A donor in a prolate valley and a parabolic well

The masses along x, y and z are 1, 1 and 2. In effective atomic units H = ½p_x² + ½p_y² + 0.25p_z² + 0.0625z² − 1/r. Enclose E, the second level with L_z = m = 0 and even parity under z → −z, in the 3D continuum.

Bounds are rounded outwards (lower ones down, upper ones up). Gaps and percentages come from the printed numbers.

Without the attraction the spectrum starts at E₀ = 0.125, the zero-point energy of the well.

Lowering every inverse mass to 0.5 and dropping the harmonic term leaves a Coulomb level with n = 2, so E ≥ −1/(2·0.5·2²) ≥ −0.2500.

To prove E ≥ ε, show that H − ε has at most one negative eigenvalue. For a share t of the kinetic energy, write H − ε = [t(p² + λ²)/2 − 1/r] + W. The bracket is diagonal in the Sturmians, which are Coulomb functions with the common exponent λ and ⟨1/r⟩ = 1. Its entries are tλn − 1, with n = radial nodes + ℓ + 1, so only the first few are negative. W is a sum of squares ‖Xψ‖². Projecting each Xψ on a few Sturmians can only lower it, and leaves a finite matrix (Bazley–Fox).

Take t = 0.5, λ = 0.78 and ε = −0.1522, so that W = 0.25(p_x² + p_y²) + 0.0625z² + 0.0001. Drop the last term, which is positive. Let c₁ to c₈ be ψ's coefficients on (nℓ) = 1s, 2s, 3s, 3d, 4s, 4d, 5s, 5d. The bracket is nonnegative on all others, and on these it gives
  −0.61c₁² − 0.22c₂² + 0.17c₃² + 0.17c₄² + 0.56c₅² + 0.56c₆² + 0.95c₇² + 0.95c₈².
Projected on n ≤ 3, the term in p_x² + p_y² adds
  0.1170(c₁ + (√2/3)c₂ − (√3/3)c₃ + (√6/3)c₄ − (1/3)c₅ + (1/3)c₆)²
  + 0.1300(c₂ − (√2/2)c₅ + (√2/2)c₆)².
The term in z² adds
  0.1317(c₁ − (3√2/2)c₂ + √3 c₃ + √6 c₄ − (1/2)c₅ − c₆)²
  + 0.3293(c₂ − √6 c₃ − (4√3/5)c₄ + (3√2/2)c₅ + (9√2/5)c₆ − (√10/5)c₇ − (2√7/5)c₈)².
The sum has the diagonal −0.361, 0.858, 2.58, 1.67, 2.15, 2.90, 1.08, 1.32. Eliminating c₈ down to c₁ gives the pivots 1.32, 1.04, 2.17, 1.03, 0.872, 0.441, 0.014, −0.540. With only one negative pivot, E ≥ −0.1522.

Now every square is projected on n ≤ N + 1 and ℓ ≤ max ℓ + 1. The upper bound is Rayleigh–Ritz's on n ≤ N, with its own λ, and both are checked in interval arithmetic.
N | max ℓ | functions | λ | t | lower | upper | gap/binding | seconds, given λ
2 | 1 | 2 | 0.8 | 0.48 | −0.15 | 0.19 | 2.2 | 0.09
3 | 2 | 4 | 0.8 | 0.41 | −0.120 | 0.058 | 1.1 | 0.09
5 | 4 | 9 | 1 | 0.26 | −0.074 | −0.009 | 0.41 | 0.09
7 | 6 | 16 | 1 | 0.23 | −0.049 | −0.0250 | 0.15 | 0.1
10 | 9 | 30 | 1.5 | 0.117 | −0.0368 | −0.0300 | 0.043 | 0.1
14 | 13 | 56 | 1.5 | 0.11 | −0.0340 | −0.03243 | 0.0099 | 0.1
20 | 17 | 108 | 2.5 | 0.046 | −0.03308 | −0.032768 | 0.0020 | 0.1
28 | 21 | 198 | 3 | 0.033 | −0.032888 | −0.032815 | 4.6e-4 | 0.3
40 | 27 | 378 | 4 | 0.019 | −0.032840 | −0.0328226 | 1.1e-4 | 0.6
55 | 35 | 684 | 5 | 0.012 | −0.0328282 | −0.0328230 | 3.3e-5 | 2
The binding energy obeys 0.1578230 ≤ E₀ − E ≤ 0.1578282, and relative gaps use its lower end. The earlier lower bounds fall short of the best upper one by 138% (heaviest mass) and 76% (the worked projection).

At N = 28 and ε = −0.032888, W = 0.4835(p_x² + p_y²) + 0.2335|p_z − ½iz|² + 0.004125z² + 0.001138. Without the term in p_x² + p_y², the bound is −1.7; without |p_z − ½iz|², the bound is −0.34; without z², the bound is −0.0372.

Keeping only the lowest angular momenta, at N = 28 and the same λ, with t searched afresh:
max ℓ | its weight in ψ at N = 55 (uncertified) | lower | upper
0 | 0.5825 | −0.20 | 0.15
2 | 0.2899 | −0.104 | 0.024
4 | 0.0906 | −0.052 | −0.012
6 | 0.0262 | −0.0339 | −0.0254
8 | 0.0076 | −0.03323 | −0.0301

The best Ritz function's moments (uncertified) are ⟨1/r⟩ ≈ 0.318, ⟨x² + y²⟩ ≈ 26.4, ⟨z²⟩ ≈ 1.01, ⟨p_x² + p_y²⟩ ≈ 0.271 and ⟨p_z²⟩ ≈ 0.346.

Other levels, bounded the same way:
sector | level | lower | upper | level − E ≥ | ≤
m = 1, even in z | 1 | −0.05989 | −0.05987 | −0.02707 | −0.02704
m = 2, even in z | 1 | 0.04803 | 0.04808 | 0.08085 | 0.08091
m = 0, even in z | 1 | −0.59564 | −0.59563 | −0.56282 | −0.56280

Varying the coefficient of z²:
coefficient of z² | E₀ | binding at least | at most
0.01 | 0.05 | 0.16387 | 0.16390
0.04 | 0.1 | 0.15846 | 0.15849
0.0625 | 0.125 | 0.15782 | 0.15783
0.16 | 0.2 | 0.15858 | 0.15862
So the binding energy isn't monotonic in it.